Density-matrix bounds for doublet Ca₂⁻ as its bond stretches, (5e, 8o)

The bond length is set to r = 3, 3.56, 4.3, 5.2, 6.1, 7.1 and 8.9 Å. At each point H is the Coulomb Hamiltonian of 5 electrons in the 8 natural orbitals of a ²B₂u CASSCF/cc-pVDZ solution, with 18 inner orbitals (5 ag, 2 b₂g, 2 b₃g, 5 b₁u, 2 b₂u, 2 b₃u) kept full. This finite model is defined by its integrals in double precision, and its lower bounds say nothing about the continuum.

Orbitals at 3.56 Å (D2h labels; main atomic weights):
1 (ag): σ; Ca 4s 98%
2 (b₁u): σ*; Ca 4s 89%, Ca 4p 9%
3 (b₂u): π; Ca 4p 90%, non-valence 10%
4 (ag): σ; Ca 4p 94%
5 (b₃u): π; Ca 4p 98%
6 (b₂g): π*; Ca 4p 98%
7 (b₁u): σ*; Ca 4p 80%, Ca 4s 7%, non-valence 13%
8 (b₃g): π*; Ca 4p 99%

E(r) is H's lowest doublet eigenvalue, in millihartree (mEh) from −1353.486 hartree. The correlation energy will mean its depth below Φ, the high-spin determinant of these orbitals with most weight in that state. How do the lower bounds hold up along this path, and what do they prove about its shape?

Energy bounds are rounded outwards (lower ones down, upper ones up). The gaps and percentages that follow come from the printed numbers.

⟨H⟩ is linear in the one- and two-electron density matrices (the moments), so its minimum under conditions that every state obeys is a lower bound, here certified in interval arithmetic. The minimizing moments are called the optimum. With annihilators a, occupations n = a†a and their total N, ⟨B†B⟩ ≥ 0 for any linear combination B of monomials aa (D), a†a† (Q) or a†a (G). For aaa (T1) or a†aa (T2), the three-electron terms cancel in ⟨B†B + BB†⟩ ≥ 0. With S_z = S = 1/2, the sum rules are ⟨X(N↑ − 3)⟩ = ⟨X(N↓ − 2)⟩ = ⟨XS₊⟩ = 0 for X = 1 or a†a.

Full CI gives the trial state Ψ (²B₂u), which is numerically exact, so the gaps below are the lower bounds' own slack.
r | natural occupations | weight of Φ | correlation energy | E ≤
3 Å | 1.87 1.78 0.99 0.14 0.10 0.07 0.03 0.03 | 0.81 | 49.8 | −19.672
3.56 Å | 1.87 1.78 0.99 0.14 0.08 0.06 0.04 0.03 | 0.81 | 49.0 | −49.132
4.3 Å | 1.85 1.80 0.99 0.13 0.08 0.07 0.05 0.04 | 0.81 | 48.7 | −55.617
5.2 Å | 1.84 1.81 0.99 0.11 0.08 0.07 0.06 0.04 | 0.81 | 47.7 | −51.251
6.1 Å | 1.84 1.82 0.99 0.10 0.07 0.07 0.07 0.04 | 0.82 | 46.3 | −45.766
7.1 Å | 1.84 1.83 1.00 0.09 0.07 0.07 0.07 0.03 | 0.83 | 45.1 | −41.04
8.9 Å | 1.84 1.84 1.00 0.08 0.07 0.07 0.07 0.03 | 0.84 | 44.1 | −36.30

Lower bounds, with each gap as a share of the correlation energy:
r | DQ | DQG | DQG+T1 | DQG+T1+T2
3 Å | −167.8 (297%) | −29.06 (19%) | −27.31 (15%) | −20.281 (1.2%)
3.56 Å | −204.3 (317%) | −58.54 (19%) | −56.81 (16%) | −49.737 (1.2%)
4.3 Å | −225.5 (349%) | −65.15 (20%) | −63.39 (16%) | −56.226 (1.3%)
5.2 Å | −244.4 (405%) | −60.73 (20%) | −58.91 (16%) | −51.926 (1.4%)
6.1 Å | −269 (482%) | −55.10 (20%) | −53.22 (16%) | −46.992 (2.6%)
7.1 Å | −296 (565%) | −51.00 (22%) | −48.70 (17%) | −43.60 (5.7%)
8.9 Å | −334 (675%) | −48.88 (29%) | −45.66 (21%) | −41.47 (12%)
mean seconds | 0.2 | 0.3 | 0.6 | 3.9

Next is the DQG optimum, uncertified. An eigenvalue is the least value of a condition's mean square over B with coefficients of norm 1 (– if above −10⁻⁵). At 4.3 Å, 5.2 Å and 6.1 Å another doublet is so close that the optimum may resemble a mixture of states.
r | DQG gap | largest difference from Ψ's occupations | T1 eigenvalue | T2 eigenvalue | gap closed by T1
3 Å | 9.388 | 0.053 | −0.028 | −0.066 | 19%
3.56 Å | 9.408 | 0.062 | −0.026 | −0.057 | 18%
4.3 Å | 9.533 | 0.089 | −0.026 | −0.050 | 18%
5.2 Å | 9.479 | 0.12 | −0.025 | −0.051 | 19%
6.1 Å | 9.334 | 0.14 | −0.017 | −0.046 | 20%
7.1 Å | 9.96 | 0.19 | −0.022 | −0.046 | 23%
8.9 Å | 12.58 | 0.28 | −0.029 | −0.048 | 26%

At 3.56 Å, Ψ has the leading weights |22100000⟩ 0.812, |20120000⟩ 0.034, |11101100⟩ 0.032 (digits are occupations of that point's natural orbitals, in order). The DQG optimum violates T2, for example on orbitals 1 [σ], 2 [σ*], 3 [π] and 8 [π*]. Take B₁ = a†₃↓a₈↑a₁↑ and B₂ = a†₁↓a₂↑a₁↑ (braces are anticommutators).
rounded mean of | Ψ | DQG
{B₁†, B₁} = n₁↑(1−n₃↓)n₈↑ + (1−n₁↑)n₃↓(1−n₈↑) = n₃↓ − n₁↑n₃↓ + n₁↑n₈↑ − n₃↓n₈↑ | 0.017 | 0.033
{B₂†, B₂} = n₁↑(1−n₁↓)n₂↑ + (1−n₁↑)n₁↓(1−n₂↑) | 0.022 | −0.003
{B₁†, B₂} = [n₁↑ + (1−n₁↑)]a†₁↓a†₈↑a₃↓a₂↑ = a†₁↓a†₈↑a₃↓a₂↑ | 0.012 | 0.016
The last column's −0.003 for B₂ is already impossible, and the cross term makes it worse. For B = B₁ − 2B₂, ⟨B†B + BB†⟩ = 0.033 − 4×0.003 − 4×0.016 = −0.043, against 0.057 in Ψ. Alone, this 2×2 block gives E ≥ −58.51, closing 0.3% of the gap.

That optimum also violates T1, for example on orbitals 1 [σ], 2 [σ*], 3, 5 [π] and 6, 8 [π*]. Take B₁ = a₈↑a₆↑a₁↑, B₂ = a₆↑a₃↑a₂↑ and B₃ = a₅↑a₃↑a₁↑.
rounded mean of | Ψ | DQG
{B₁†, B₁} = n₁↑n₆↑n₈↑ + (1−n₁↑)(1−n₆↑)(1−n₈↑) = 1 − n₁↑ − n₆↑ − n₈↑ + n₁↑n₆↑ + n₁↑n₈↑ + n₆↑n₈↑ | 0.0379 | 0.0538
{B₂†, B₂} = n₂↑n₃↑n₆↑ + (1−n₂↑)(1−n₃↑)(1−n₆↑) | 0.0158 | 0.0382
{B₃†, B₃} = n₁↑n₃↑n₅↑ + (1−n₁↑)(1−n₃↑)(1−n₅↑) | 0.0213 | 0.0050
{B₁†, B₂} = −[n₆↑ + (1−n₆↑)]a†₁↑a†₈↑a₃↑a₂↑ = −a†₁↑a†₈↑a₃↑a₂↑ | −0.0035 | −0.0070
{B₁†, B₃} = [n₁↑ + (1−n₁↑)]a†₆↑a†₈↑a₅↑a₃↑ = a†₆↑a†₈↑a₅↑a₃↑ | 0.0025 | 0.0157
{B₂†, B₃} = [n₃↑ + (1−n₃↑)]a†₂↑a†₆↑a₅↑a₁↑ = a†₂↑a†₆↑a₅↑a₁↑ | 0.0119 | 0.0109
For B = B₁ + B₂ − 3B₃, the last column gives ⟨B†B + BB†⟩ = 0.0538 + 0.0382 + 9×0.0050 − 2×0.0070 − 6×0.0157 − 6×0.0109 = −0.0366, against 0.1520 in Ψ. Alone, this 3×3 block gains next to nothing.

At 8.9 Å, where the DQG gap is largest in mEh, Ψ has the leading weights |22100000⟩ 0.835, |11100110⟩ 0.032, |11111000⟩ 0.030. The DQG optimum violates T2, for example on orbitals 1 [σ], 2 [σ*], 3 [π] and 8 [π*]. Take B₁ = a†₂↓a₈↑a₂↑ and B₂ = a†₁↓a₃↑a₂↑.
rounded mean of | Ψ | DQG
{B₁†, B₁} = n₂↑(1−n₂↓)n₈↑ + (1−n₂↑)n₂↓(1−n₈↑) = n₂↓ − n₂↑n₂↓ + n₂↑n₈↑ − n₂↓n₈↑ | 0.036 | 0.050
{B₂†, B₂} = (1−n₁↓)n₂↑n₃↑ + n₁↓(1−n₂↑)(1−n₃↑) | 0.036 | 0.018
{B₁†, B₂} = −[n₂↑ + (1−n₂↑)]a†₁↓a†₈↑a₃↑a₂↓ = −a†₁↓a†₈↑a₃↑a₂↓ | −0.001 | −0.044
In the last column the cross term's size exceeds the Cauchy–Schwarz limit √(0.050×0.018) = 0.030. For B = B₁ + B₂, ⟨B†B + BB†⟩ = 0.050 + 0.018 − 2×0.044 = −0.020, against 0.070 in Ψ. Alone, this 2×2 block gives E ≥ −48.86, closing 0.2% of the gap.

That optimum also violates T1, for example on orbitals 1 [σ], 2 [σ*], 3 [π], 4 [σ] and 8 [π*]. Take B₁ = a₄↑a₂↑a₁↑ and B₂ = a₈↑a₄↑a₃↑.
rounded mean of | Ψ | DQG
{B₁†, B₁} = n₁↑n₂↑n₄↑ + (1−n₁↑)(1−n₂↑)(1−n₄↑) = 1 − n₁↑ − n₂↑ − n₄↑ + n₁↑n₂↑ + n₁↑n₄↑ + n₂↑n₄↑ | 0.009 | 0.012
{B₂†, B₂} = n₃↑n₄↑n₈↑ + (1−n₃↑)(1−n₄↑)(1−n₈↑) | 0.006 | 0.000
{B₁†, B₂} = −[n₄↑ + (1−n₄↑)]a†₁↑a†₂↑a₈↑a₃↑ = −a†₁↑a†₂↑a₈↑a₃↑ | 0.000 | −0.019
In the last column B₂ has a mean square of about zero, which by Cauchy–Schwarz leaves no room for such a cross term. For B = B₁ + B₂, ⟨B†B + BB†⟩ = 0.012 + 0.000 − 2×0.019 = −0.026, against 0.015 in Ψ. Alone, this 2×2 block gains next to nothing.

One point's lower bound and another's upper bound enclose E(8.9 Å) − E(4.3 Å), which the trial energies put at 19.317.
conditions | at least | at most | width over that
DQG | −48.88 − (−55.617) = 6.737 | −36.30 − (−65.15) = 28.85 | 114%
DQG+T1 | −45.66 − (−55.617) = 9.957 | −36.30 − (−63.39) = 27.09 | 89%
DQG+T1+T2 | −41.47 − (−55.617) = 14.147 | −36.30 − (−56.226) = 19.926 | 30%
DQG+T1+T2 proves that 4.3 Å is the lowest of these points in this orbital space, whereas DQG+T1 cannot rule out 3.56 Å or 5.2 Å. That order need not hold for the real molecule.